The three lowest ¹Pᵉ levels of Be²⁺, with all forces screened at κ = 0.015

Two electrons move in continuous space around a fixed nucleus of charge 4. In atomic units,
H = p₁²/2 + p₂²/2 − 4exp(−0.015r₁)/r₁ − 4exp(−0.015r₂)/r₂ + exp(−0.015r₁₂)/r₁₂.
The ¹Pᵉ sector has L = 1, even parity and symmetry in the positions of 1 and 2. It has no s orbitals, so its continuum starts at E∞, the screened 2p energy of Be³⁺. Enclose its lowest levels E₁ ≤ E₂ ≤ E₃, relative to the binding energies Bₖ = E∞ − Eₖ, taking the bound on E₄ from a homotopy.

Bounds and the final ranges are rounded outwards (lower ends down, upper ends up), but Ritz values along the path to the nearest. Gaps, shortfalls and margins come from the printed numbers, unless stated otherwise.

The start. Dropping exp(−0.015r₁₂)/r₁₂ leaves H(0), two electrons in −4exp(−0.015r)/r. Counting nodes in interval arithmetic gives −1.9405583548 ≤ E∞ ≤ −1.9405583546. Every other orbital with l ≥ 1 lies above −0.84, and twice that exceeds E∞, so below E∞ one electron stays in 2p. Screening raises a level by between 0 and 0.06:
orbital | Coulomb | screened ≥ | Coulomb + 0.06
3p | −0.88889 | −0.83028 | −0.82889
4p | −0.50000 | −0.44253 | −0.44000
5p | −0.32000 | −0.26392 | −0.26000
6p | −0.22222 | −0.16780 | −0.16222
7p | −0.16327 | −0.11072 | −0.10327
8p | −0.12500 | −0.07454 | −0.06500
9p | −0.09877 | −0.05054 | −0.03877
10p | −0.08000 | −0.03416 | −0.02000
11p | −0.06612 | −0.02276 | −0.00612
Adding E∞, the lowest ¹Pᵉ levels of H(0) are at least −2.7709 (2p3p), −2.3831 (2p4p), −2.2045 (2p5p), −2.1084 (2p6p), −2.0513 (2p7p), −2.0151 (2p8p), −1.9911 (2p9p), −1.9748 (2p10p) and −1.9634 (2p11p).

The homotopy. H(t) = H(0) + t exp(−0.015r₁₂)/r₁₂ increases with t, so a lower bound on a level holds for all later t. Each step picks a t at which level j is still under the known bound ρ on level j + 1, and bounds level j by Temple's inequality, Eⱼ ≥ ⟨H⟩ − σ²/(ρ − ⟨H⟩), for a function of 105 terms with variance σ². It starts from H(0)'s level 6, and rounds each bound down:
t | known | ⟨H(t)⟩ | σ² | new
0.655 | E₆ ≥ −2.0151 | −2.01564 | 2.28e-7 | E₅ ≥ −2.0161
1 | E₅ ≥ −2.0161 | −2.03411 | 4.81e-7 | E₄ ≥ −2.0342
So the index falls from 6 to 4, and that level's Ritz value at t = 1 is −2.0341.

The lowest Ritz values along the path, in the homotopy's space of 105 terms:
t | E₁ | E₂ | E₃ | E₄ | E₅
0 | −2.7708 | −2.3831 | −2.2045 | −2.1084 | −2.0513
0.25 | −2.6946 | −2.3366 | −2.1745 | −2.0880 | −2.0369
0.5 | −2.6208 | −2.2923 | −2.1461 | −2.0688 | −2.0235
0.75 | −2.5495 | −2.2501 | −2.1193 | −2.0508 | −2.0110
1 | −2.4807 | −2.2100 | −2.0941 | −2.0341 | −1.9995

Temple and Lehmann. Take the bound on E₄ as ρ = −2.0342. No level lies between E₃ and ρ, so (H − E₃)(H + 2.0342) ≥ 0. Any ψ with ⟨H⟩ < −2.0342 and variance σ² then gives E₃ ≥ ⟨H⟩ − σ²/(−2.0342 − ⟨H⟩). Temple's bound uses the third Rayleigh–Ritz function, and Lehmann's the function that maximizes the right-hand side, among
ψ = AP(Ω) exp(−2r₁ − 0.6r₂) + AP(Ω − 2) exp(−3r₁ − 3r₂) + (1 ↔ 2),
where wⱼ = xⱼ + iyⱼ, A = w₁z₂ − z₁w₂, and each P(n) is any polynomial of degree n in r₁, r₂, r₁₂ (absent for n < 0). The table gives the Ritz upper bound, that function's variance, the two lower bounds, and the gap from Lehmann to Ritz.
Ω | terms | Ritz | σ² | Temple | Lehmann | gap/B₃ | seconds
1 | 4 | −0.81 | 0.707 | – | – | – | 0.04
2 | 10 | −2.043 | 0.0961 | −13 | −2.21 | 1.1 | 0.06
3 | 21 | −2.0935 | 0.00105 | −2.112 | −2.0956 | 0.014 | 0.2
4 | 38 | −2.09409 | 6.67e-5 | −2.0953 | −2.09431 | 0.0014 | 0.3
5 | 63 | −2.0941152 | 3.71e-6 | −2.094178 | −2.094142 | 1.7e-4 | 0.8
6 | 97 | −2.09411579 | 5.54e-7 | −2.0941251 | −2.0941207 | 3.2e-5 | 2
7 | 142 | −2.09411583 | 9.59e-8 | −2.0941175 | −2.09411654 | 4.6e-6 | 3
8 | 199 | −2.094115841 | 1.18e-8 | −2.09411604 | −2.094115918 | 5.0e-7 | 6
Up to Ω = 1 the Ritz value exceeds −2.0342, so no lower bound is given. At Ω = 3, by the unrounded values, Lehmann gives up about 4.3e-4 in ⟨H⟩ to cut σ² from 0.00105 to 1.39e-4. Interval arithmetic certifies −2.094115918 ≤ E₃ ≤ −2.094115841, and the upper bound gives the scale B₃ ≈ 0.1536.

A certificate of 10 terms:
ψ = (1 − 1.85r₂ − 0.264r₁₂ + 0.601r₂² + 0.0678r₂r₁₂ + 0.0221r₁₂² − 0.0495r₂³ − 0.00671r₂r₁₂² + 0.000149r₂r₁₂³) A exp(−2r₁ − 0.6r₂) + (1.29r₂r₁₂) A exp(−3r₁ − 3r₂) + (1 ↔ 2)
has ⟨H⟩ ≈ −2.09336 and σ² ≈ 1.10e-4. Subtracting 1.10e-4/0.05916 gives E₃ ≥ −2.0953, which is 0.0077 B₃ short of the upper bound. Refitting without each term in turn, with unrounded coefficients, multiplies the shortfall by 4.3, 28, 3.6, 59, 2.1, 2.1, 95, 1.8, 1.3, 1.9.

Uncertified moments of three trial functions for E₃, where a cusp is the mean logarithmic slope of ψ/A at contact:
function | Ritz, Ω = 3 | Lehmann, Ω = 3 | Ritz, Ω = 8
⟨r₁⟩ = ⟨r₂⟩ | 6.529 | 6.693 | 6.298
⟨r₁₂⟩ | 11.90 | 12.22 | 11.44
⟨1/r₁₂⟩ | 0.1065 | 0.1001 | 0.1112
cusp in r₁ (Kato's value: −2) | −1.989 | −2.001 | −2.000

Level 2. The lower bound on E₃, rounded down, now serves as ρ = −2.095, with
ψ = AP(Ω) exp(−2r₁ − 0.98r₂) + AP(Ω − 2) exp(−3r₁ − 3r₂) + (1 ↔ 2).
Ω | terms | Ritz | σ² | Temple | Lehmann | gap/B₂ | seconds
1 | 4 | −1.98 | 0.392 | – | – | – | 0.06
2 | 10 | −2.198 | 0.0148 | −2.35 | −2.244 | 0.17 | 0.1
3 | 21 | −2.2093 | 0.00147 | −2.223 | −2.2106 | 0.0048 | 0.3
4 | 38 | −2.210007 | 1.06e-4 | −2.21093 | −2.210057 | 1.9e-4 | 0.5
5 | 63 | −2.2100331 | 2.51e-6 | −2.210055 | −2.2100349 | 6.7e-6 | 1
6 | 97 | −2.21003370 | 1.84e-7 | −2.2100353 | −2.21003398 | 1.0e-6 | 1
Up to Ω = 1 the Ritz value exceeds −2.095, so no lower bound is given. At Ω = 2, by the unrounded values, Lehmann gives up about 0.0051 in ⟨H⟩ to cut σ² from 0.0148 to 0.00498. So −2.21003398 ≤ E₂ ≤ −2.21003370, and the upper bound gives the scale B₂ ≈ 0.2695.

A certificate of 9 terms:
ψ = (r₂ + r₁ + 0.18r₁₂ − 0.55r₁r₂ + 0.096r₁r₁₂ + 0.071r₁r₂² − 0.0047r₂r₁₂² − 0.014r₂⁴ − 0.0037r₁r₂²r₁₂) A exp(−2r₁ − 0.98r₂) + (1 ↔ 2)
has ⟨H⟩ ≈ −2.209814 and σ² ≈ 1.03e-4. Subtracting 1.03e-4/0.114814 gives E₂ ≥ −2.21072, which is 0.0025 B₂ short of the upper bound. Refitted without each term in turn, the shortfall grows by factors of 200, 21, 10, 11, 3.1, 4.9, 4.2, 450, 2.4.

Where the slack in E₂ is. By quadrature, each range of the larger distance holds these shares of the Ritz function's probability and variance:
max(r₁, r₂) | probability at Ω = 5 | σ² at Ω = 2 | σ² at Ω = 5
below 0.5 | < 0.1% | 1.2% | 29.4%
0.5 to 2 | 2.1% | 48.0% | 41.6%
2 to 7 | 44.7% | 41.9% | 17.0%
7 to 20 | 53.2% | 8.9% | 11.9%
above 20 | < 0.1% | < 0.1% | 0.1%

Level 1. The lower bound on E₂, rounded down, now serves as ρ = −2.211, with
ψ = AP(Ω) exp(−2r₁ − 1.3r₂) + AP(Ω − 2) exp(−3r₁ − 3r₂) + (1 ↔ 2).
Ω | terms | Ritz | σ² | Temple | Lehmann | gap/B₁ | seconds
0 | 1 | −2.313 | 0.328 | −5.6 | −5.6 | 6.1 | 0.03
1 | 4 | −2.4749 | 0.0117 | −2.520 | −2.491 | 0.030 | 0.04
2 | 10 | −2.48056 | 4.63e-4 | −2.4823 | −2.48090 | 6.3e-4 | 0.06
3 | 21 | −2.4807205 | 1.77e-5 | −2.480787 | −2.4807287 | 1.5e-5 | 0.2
4 | 38 | −2.48072356 | 2.27e-7 | −2.48072441 | −2.48072413 | 1.1e-6 | 0.3
So −2.48072413 ≤ E₁ ≤ −2.48072356, and the upper bound gives the scale B₁ ≈ 0.5402.

A certificate of 8 terms:
ψ = (1 + 0.75r₁ + 0.14r₂² − 0.24r₁r₂ + 0.05r₂r₁₂ + 0.028r₂³ + 0.023r₁r₂r₁₂ − 0.0027r₂r₁₂²) A exp(−2r₁ − 1.3r₂) + (1 ↔ 2)
has ⟨H⟩ ≈ −2.480695 and σ² ≈ 5.71e-5. Subtracting 5.71e-5/0.269695 gives E₁ ≥ −2.48091, which is 3.5e-4 B₁ short of the upper bound. Refitted without each term in turn, the shortfall grows by factors of 8.0, 7.8, 4.1, 9.0, 10, 3.9, 7.6, 1.9.

What mattered for E₁. With the space at Ω = 3 restricted in one way at a time, the unrounded bounds lie this far from the unrounded Ritz value at Ω = 4, in units of B₁:
restriction | terms | Ritz above | Lehmann below
full space | 21 | 5.5e-6 | 9.3e-6
without exp(−3r₁ − 3r₂) | 20 | 7.7e-6 | 1.0e-5
no r₁₂ in P | 11 | 0.0022 | 0.017
even powers of r₁₂ in P | 14 | 1.4e-4 | 0.0028
P linear in r₁₂ | 17 | 1.7e-5 | 2.2e-4
P quadratic in r₁₂ | 20 | 5.7e-6 | 1.5e-5

What the starting level buys:
start at t = 0 | steps in t | E₄ ≥ | margin over E₃'s upper bound, in B₃
E₄ ≥ −2.1084 | none | −2.1084 | too low
E₅ ≥ −2.0513 | 0.735 | −2.0526 | 0.27
E₆ ≥ −2.0151 | 0.655, 1 | −2.0342 | 0.39
E₇ ≥ −1.9911 | 0.6, 1, 1 | −2.0342 | 0.39
E₈ ≥ −1.9748 | 0.555, 1, 1, 1 | −2.0342 | 0.39
E₉ ≥ −1.9634 | 0.52, 1, 1, 1, 1 | −2.0342 | 0.39

What follows. One unit of energy is about 27.211 eV, and the approximate values come from the lower ends. The last 2 columns show how far each lower bound falls short of the best upper one, divided by that level's scale.
k | Bₖ | ≈ Bₖ in eV | H(0) | Lehmann
1 | 0.54016520 to 0.54016578 | 14.7 | 0.54 | 1.1e-6
2 | 0.26947534 to 0.26947563 | 7.33 | 0.64 | 1.0e-6
3 | 0.153557486 to 0.153557564 | 4.18 | 0.72 | 5.0e-7
The fourth ¹Pᵉ level is bound by at most 0.094.